Choosing moments to bound the energy of an acyclic C₁₀H₁₂ non-Kekulé diradical in the Hubbard model

The molecule is C₁₀H₁₂, with the SMILES [CH2]C(=CC=C)C=C([CH2])C=C. Its 10 carbons, numbered in that order, have one π orbital each, and the nine bonds are 1–2–3–4–5, 6–7–8, 9–10, 2–6 and 7–9. The Hamiltonian is H = −t Σ hᵢⱼ + U Σ nᵢ↑nᵢ↓, where hᵢⱼ = Σσ (c†ᵢσ cⱼσ + h.c.) hops along a bond. Here t = 1 and U = 2, so energies are in units of t.

E₀ is the lowest energy of this finite lattice model with 10 π electrons. Which of 10 families of constraints raise a lower bound on it most?

Bounds are rounded outwards (lower ones down, upper ones up), and in the table of candidates, shares between 1.5% and 2% are rounded down. Unless stated otherwise, gaps and percentages come from the printed numbers.

The Hückel levels are ±2.089, ±1.681, ±1.149, ±0.701 and 0 (twice), so 10 free electrons leave an open shell, with two in the two orbitals at 0, at a total of −11.24. With the interaction, the best determinant found, with Sᶻ = 1, gives E₀ ≤ −6.8841, and a Lanczos vector of spin 1 over 63,504 determinants gives E₀ ≤ −7.4528. Their difference, 0.5687, serves as the correlation energy.

A ground state makes the matrix ⟨A†B⟩ positive semidefinite for A, B in any list of operators, and has ⟨A†(Σnᵢ − 10)⟩ = 0, so the least ⟨H⟩ under these conditions is a lower bound. The first list has 1, cᵢσ, nᵢ, nᵢ↑nᵢ↓, cᵢ↑cᵢ↓, the spins Sᵢ and their adjoints. Averaging over spin rotations and particle–hole conjugation leaves 214 unknown moments, and the bound is −11.2396, which up to rounding is no better than dropping the interaction. No state has the optimal moments found. They make atom 9 empty, single and double with probabilities p₀ = 0.000, p₁ = 1.000 and p₂ = 0.000, for which Cauchy–Schwarz limits √(⟨h₇₉⟩² + ⟨h₉,₁₀⟩²) to √(8p₁)(√p₀ + √p₂) = 0.00, yet they have √(0.789² + 1.835²) = 2.00.

At atom 2 the equations of motion are
  [c₂↑, H] = −c₁↑ − c₃↑ − c₆↑ + 2n₂↓c₂↑,
  [n₂↓c₂↑, H] = 2n₂↓c₂↑ − (n₂↓c₁↑ − S⁻₂c₁↓ + c†₁↓c₂↑c₂↓) − (n₂↓c₃↑ − S⁻₂c₃↓ + c†₃↓c₂↑c₂↓) − (n₂↓c₆↑ − S⁻₂c₆↓ + c†₆↓c₂↑c₂↓).
They suggest some of these 10 candidates, each taken together with adjoints, spin-rotated images and i ↔ j:
- Hubbard operators: nᵢ↓cᵢ↑ on the 10 atoms
- bond hops: c†ᵢσ cⱼσ′ on the 9 bonds
- bond pairs: cᵢσ cⱼσ′ on the 9 bonds
- spin-dressed electrons: Sᶻᵢcⱼ↑ + S⁻ᵢcⱼ↓ on the 9 bonds
- charge-dressed electrons: nᵢcⱼ↑ on the 9 bonds
- pair-dressed holes: c†ⱼ↓cᵢ↑cᵢ↓ on the 9 bonds
- assisted hops: Σσ (nᵢ,−σ − ½)c†ᵢσ cⱼσ on the 9 bonds
- spin-dressed Hubbard operators: Sᶻᵢ(nⱼ↓ − ½)cⱼ↑ + S⁻ᵢ(nⱼ↑ − ½)cⱼ↓ on the 9 bonds
- distant spin dressings: Sᶻᵢcₖ↑ + S⁻ᵢcₖ↓ on the 10 pairs i, k two bonds apart
- three-site density matrices: ρ ⪰ 0 on the 10 connected triples

Each round tries every candidate left. The table gives the share of the remaining gap that it closes, and the best is kept. A row ends when its family is kept. We stop after six rounds. Figures for sets whose bounds aren't printed use unrounded values.

candidate | round 1 | round 2 | round 3 | round 4 | round 5 | round 6
Hubbard operators | 85%
bond hops | 83% | 12% | 14% | 0.3% | 0.2% | 1.9%
bond pairs | 47% | 0% | 0% | 0% | 0% | 2%
spin-dressed electrons | 0% | 63%
charge-dressed electrons | 61% | 17% | 13% | 8% | 5% | 9%
pair-dressed holes | 54% | 10% | 6% | 5% | 4% | 12%
assisted hops | 46% | 0% | 0% | 0% | 1% | 0%
spin-dressed Hubbard operators | 0% | 21% | 14% | 22%
distant spin dressings | 0% | 43% | 43%
three-site density matrices | 74% | 32% | 34% | 11% | 21%

round | added | moments | largest block | seconds for the kept set | E₀ ≥ | gap/correlation energy
1 | Hubbard operators | 280 | 20 | 0.1 | −8.0314 | 102%
2 | spin-dressed electrons | 486 | 38 | 0.2 | −7.6663 | 38%
3 | distant spin dressings | 856 | 58 | 0.8 | −7.5752 | 22%
4 | spin-dressed Hubbard operators | 1280 | 76 | 1.6 | −7.5488 | 17%
5 | three-site density matrices | 1490 | 76 | 3.6 | −7.5289 | 13%
6 | pair-dressed holes | 1958 | 94 | 6.4 | −7.5201 | 12%

The spin-dressed electrons work together with the Hubbard operators: they raise the bound by under 0.001 in round 1, but by 0.3651 in round 2. Once the Hubbard operators are in, the gain from bond hops falls from 3.128 to 0.069. Leaving one family out of the final set multiplies its gap by 2.2 (Hubbard operators), 2.4 (spin-dressed electrons), 1.40 (distant spin dressings), 1.30 (spin-dressed Hubbard operators), 1.37 (three-site density matrices) and 1.13 (pair-dressed holes).

Here are some uncertified moments of the optima found, beside the trial state's. Spin correlations are left out where the energy needn't fix them yet.

moment | round 1 | round 2 | round 6 | trial state
⟨n₁↑n₁↓⟩ | 0.076 | 0.095 | 0.102 | 0.107
⟨n₂↑n₂↓⟩ | 0.173 | 0.176 | 0.187 | 0.189
⟨n₃↑n₃↓⟩ | 0.112 | 0.135 | 0.147 | 0.148
⟨n₄↑n₄↓⟩ | 0.161 | 0.161 | 0.171 | 0.171
⟨n₅↑n₅↓⟩ | 0.095 | 0.112 | 0.121 | 0.124
⟨h₁₂⟩ | 1.234 | 1.189 | 1.181 | 1.203
⟨h₂₃⟩ | 0.964 | 0.973 | 0.981 | 0.964
⟨h₂₆⟩ | 0.995 | 0.987 | 1.003 | 0.984
⟨h₃₄⟩ | 1.154 | 1.135 | 1.131 | 1.108
⟨h₄₅⟩ | 1.423 | 1.397 | 1.406 | 1.427
⟨S₁·S₂⟩ | – | −0.280 | −0.253 | −0.257
⟨S₂·S₃⟩ | – | −0.197 | −0.166 | −0.158
⟨S₂·S₆⟩ | – | −0.202 | −0.169 | −0.164
⟨S₃·S₄⟩ | – | −0.258 | −0.225 | −0.214

The mean occupations per one-electron orbital, each rounded on its own, are:

level | round 1 | round 2 | round 6 | trial state
−2.089 | 1.972 | 1.952 | 1.956 | 1.955
−1.681 | 1.958 | 1.942 | 1.944 | 1.941
−1.149 | 1.917 | 1.911 | 1.912 | 1.909
−0.701 | 1.814 | 1.858 | 1.865 | 1.863
0.000 | 1.000 | 1.000 | 1.000 | 1.000
0.701 | 0.186 | 0.142 | 0.135 | 0.137
1.149 | 0.083 | 0.089 | 0.088 | 0.091
1.681 | 0.042 | 0.058 | 0.056 | 0.059
2.089 | 0.027 | 0.048 | 0.045 | 0.045

With the multipliers checked in interval arithmetic, the families kept give −7.5201 ≤ E₀ ≤ −7.4528. For other values of U, here is the bracket with the first list and Hubbard operators, and the share of it that one more family closes.

U | 1 | 4 | 8 | 16
E₀ ≤ | −9.145 | −5.123 | −2.940 | −1.533
E₀ ≥ | −9.447 | −6.033 | −3.861 | −2.149
bond hops | 3% | 16% | 10% | 5%
bond pairs | 0% | 0% | 0% | 0%
spin-dressed electrons | 66% | 59% | 59% | 61%
charge-dressed electrons | 14% | 20% | 20% | 17%
pair-dressed holes | 11% | 8% | 6% | 2%
assisted hops | 0% | 0% | 0% | 0%
spin-dressed Hubbard operators | 15% | 29% | 54% | 64%
distant spin dressings | 51% | 34% | 22% | 11%
three-site density matrices | 28% | 39% | 48% | 54%